Quantum free energy of a double well with a promoting mode at T = 1/3

With ħ and Boltzmann's constant 1, H = (p_x² + p_y²)/2 + V on the whole plane, and V = −(1/2)x² + (9/2)y² + (x² − (1/2)y)² + (1/4)x⁴. Bound F = −T ln Z, where Z = tr e^(−H/T).

Bounds are rounded outwards (lower ones down, upper ones up), and the gaps between them come from the printed numbers, unless stated otherwise.

Expanded, V = (5/4)x⁴ − x²y − (1/2)x² + (19/4)y².

Take a Gaussian state centred at (0, 1/25) with covariances [7/25, 0; 0, 4/25] in position and [25/28, 0; 0, 25/16] in momentum. By Wick, ⟨x⁴⟩ ≈ 0.2352, ⟨x²y⟩ ≈ 0.0112, ⟨x²⟩ ≈ 0.2800 and ⟨y²⟩ ≈ 0.1616, so ⟨H⟩ ≈ 1.2277 + 0.2940 − 0.0112 − 0.1400 + 0.7676 ≈ 2.1381. The covariances' product has eigenvalues (n + ½)² = 1/4, 1/4, and those Bose occupations give the entropy S = Σ[(n + 1)ln(n + 1) − n ln n] = 0. Any state has ⟨H⟩ − TS ≥ F (Gibbs–Bogoliubov), so F ≤ 2.1381.

Oscillator states |n,m⟩ of frequencies 9/5 and 31/10 about (0, 1/20) have ⟨H⟩ ≈ 0.57870n² + 1.1731n + 3.0823m + 2.1396, whose lowest values are 2.140, 3.891, 5.222, 6.801, 6.974, 8.304. By Peierls's inequality their Boltzmann factors sum to at most Z, so all those with n, m ≤ 17 together give F ≤ 2.1379.

From below, V = (4/7)x² + (9/2)y² − (3/7)y − 45/196 + P with P = (x² − (1/2)y − 3/7)² + (1/4)(x² − 3/7)² ≥ 0. Dropping P lowers every level, and leaves a harmonic well with floor −47/196 at (0, 1/21) and ω² = 8/7, 9. The floor plus Σ T ln(2 sinh(ω/2T)), about −0.23980 + 0.52075 + 1.49996, gives F ≥ 1.7809.

Golden–Thompson, tr e^(A+B) ≤ tr e^A e^B, puts F above its classical value: Z ≤ (T/2π) ∫e^(−V/T). The first factor is 0.05305, and interval arithmetic puts the integral at most 0.8492, so F ≥ 1.0333.

Jensen's inequality for paths about their centroid (Feynman–Hibbs) smears V with variance 1/(12T) = 1/4 into (5/4)x⁴ − x²y + (11/8)x² + (19/4)y² − (1/4)y + 83/64. The same formula then bounds Z from below, with an integral of at least 0.0077007, so F ≤ 2.6010.

Another split, picked for its gap in a larger basis, is V = (13/4)x² + (9/2)y² − (3/2)y − 45/16 + P with P = (x² − (1/2)y − 3/2)² + (1/4)(x² − 3/2)². Now keep P, and let Π project on the harmonic well's states of few quanta. The levels of ΠHΠ bound F from above. Replacing P by the smaller PΠ(ΠPΠ)⁻¹ΠP (Bazley–Fox) bounds it from below, and changes only finitely many harmonic levels, so the rest sum exactly. Gaps are relative to the estimated mean energy above V's minimum, Δ ≈ 2.18.
quanta | states | F ≥ | F ≤ | gap/Δ | time
1 | 3 | 2.074 | 2.222 | 6.8% | <0.01 s
2 | 6 | 2.1073 | 2.1148 | 0.34% | <0.01 s
4 | 15 | 2.1089 | 2.1108 | 0.087% | <0.01 s
6 | 28 | 2.10912 | 2.10935 | 0.011% | <0.01 s
8 | 45 | 2.109167 | 2.109184 | 0.00078% | 0.01 s
12 | 91 | 2.1091701 | 2.1091708 | 3.2×10⁻⁵% | 0.04 s
With 15 states the first levels lie in [2.111, 2.114], [3.73, 3.78], [5.162, 5.171], [6.08, 6.18], [6.78, 6.83], [8.21, 8.23]. With the first split, 45 states would leave an unrounded gap of 0.27% of Δ.

These are the bounds on F over a range of temperatures, with each simple method's parameters chosen anew.
T | harmonic: F ≥ | classical: F ≥ | 91 states | Gaussian: F ≤ | Peierls: F ≤ | Hibbs: F ≤
2/3 | 1.662 | 1.327 | [2.047, 2.048] | 2.091 | 2.089 | 2.157
1/3 | 1.780 | 1.033 | [2.109, 2.110] | 2.139 | 2.138 | 2.601
1/6 | 1.794 | 0.690 | [2.111, 2.112] | 2.139 | 2.138 | 3.992
1/12 | 1.794 | 0.422 | [2.111, 2.112] | 2.139 | 2.138 | 8.565